The low levels of Li₂H₄⁹⁺ as a piece of the square lattice

Nuclei 1–6, of charges 1, 1, 3, 3, 1, 1, are fixed in the xy plane at (0,1), (1,0), (1,1), (2,1), (2,2) and (3,1), in units of 0.8. An electron in ℝ³, at distances r₁, …, r₆ from them, has H = −½Δ − 1/r₁ − 1/r₂ − 3/r₃ − 3/r₄ − 1/r₅ − 1/r₆ in atomic units. Which levels lie below −6.125, and in what order?

Bounds are rounded outwards (lower ones down, upper ones up). Gaps come from the printed bounds.

The point group C₂h makes the sites within {1,6}, {2,5} and {3,4} equivalent. Its 4 symmetry sectors are named here by a function that belongs to each, about the centroid, (s) being the invariant one. The second level of (s) is called 2(s). One s orbital on each of the 6 sites spans 3×(s) and 3×(x), and the 18 p orbitals span 6×(s), 6×(x), 3×(z) and 3×(xz).

The table gives the distances Rᵢⱼ and, from their unrounded values, the potential of the other charges Zⱼ and ⟨H⟩ (rounded up) in each nucleus's own 1s orbital.
site | to 1 | to 2 | to 3 | to 4 | to 5 | to 6 | Σ Zⱼ/Rᵢⱼ | 1s energy
1 | 0 | 1.13 | 0.8 | 1.6 | 1.79 | 2.4 | 7.48 | −6.17
2 | 1.13 | 0 | 0.8 | 1.13 | 1.79 | 1.79 | 8.40 | −6.66
3 | 0.8 | 0.8 | 0 | 0.8 | 1.13 | 1.6 | 7.76 | −12.0

By Birman–Schwinger, the levels below −(3.5)²/2 are as many as the eigenvalues above 3.5 of Σ ZᵢPᵢₙ/n, where Zᵢ is site i's charge and Pᵢₙ projects on its shell n of Sturmians (hydrogen orbitals with exponent 3.5) in the inner product of −½Δ + 6.125. Past shell N, replacing 1/n by 0 can only lower that count, and by 1/(N+1) only raise it. The larger count is finite once 10/(N+1) < 3.5, from N = 2 on. Interval arithmetic gives these numbers of levels in each sector, and of states in all:
N | (s) | (x) | (z) | others | states | time
2 | 1–7 | 0–6 | 0–1 | 0–1 | 1–15 | 20 ms
3 | 1–3 | 1–3 | 0–1 | 0 | 2–7 | 20 ms
4 | 1–3 | 2 | 1 | 0 | 4–6 | 60 ms
6 | 2 | 2 | 1 | 0 | 5 | 0.1 s
So exactly 5 states, not counting spin, lie below −6.125.

Moving the exponent from 3.5 until a count changes encloses each level E.
level | N=4 (0.2 s) | N=8 (0.7 s) | N=12 (8.0 s) | functions | last gap/(−E)
1(s) | [−13.5, −12.3] | [−13.13, −12.99] | [−13.093, −13.048] | 1092 | 0.3%
2(s) | [−6.71, −5.47] | [−6.448, −6.374] | [−6.432, −6.413] | 1092 | 0.3%
1(x) | [−10.9, −8.9] | [−10.35, −10.13] | [−10.293, −10.223] | 1092 | 0.7%
2(x) | [−7.63, −6.93] | [−7.521, −7.490] | [−7.5152, −7.5082] | 1092 | 0.09%
1(z) | [−6.97, −6.44] | [−6.889, −6.869] | [−6.8852, −6.8819] | 858 | 0.05%
Of 8 pairs of levels in different sectors, these columns order 6, 8 and 8. N = 12 proves 1(s) < 1(x) < 2(x) < 1(z) < 2(s).

The first excitation, to 1(x), costs between 2.75 and 2.87.

With all lengths times 2, N = 12 gives 1(s) in [−8.69, −8.51], 1(x) in [−8.23, −8.00], 2(x) in [−5.053, −5.040], 1(z) in [−4.7437, −4.7340] and 2(s) in [−4.803, −4.737]. These enclosures don't show that any pair changes order.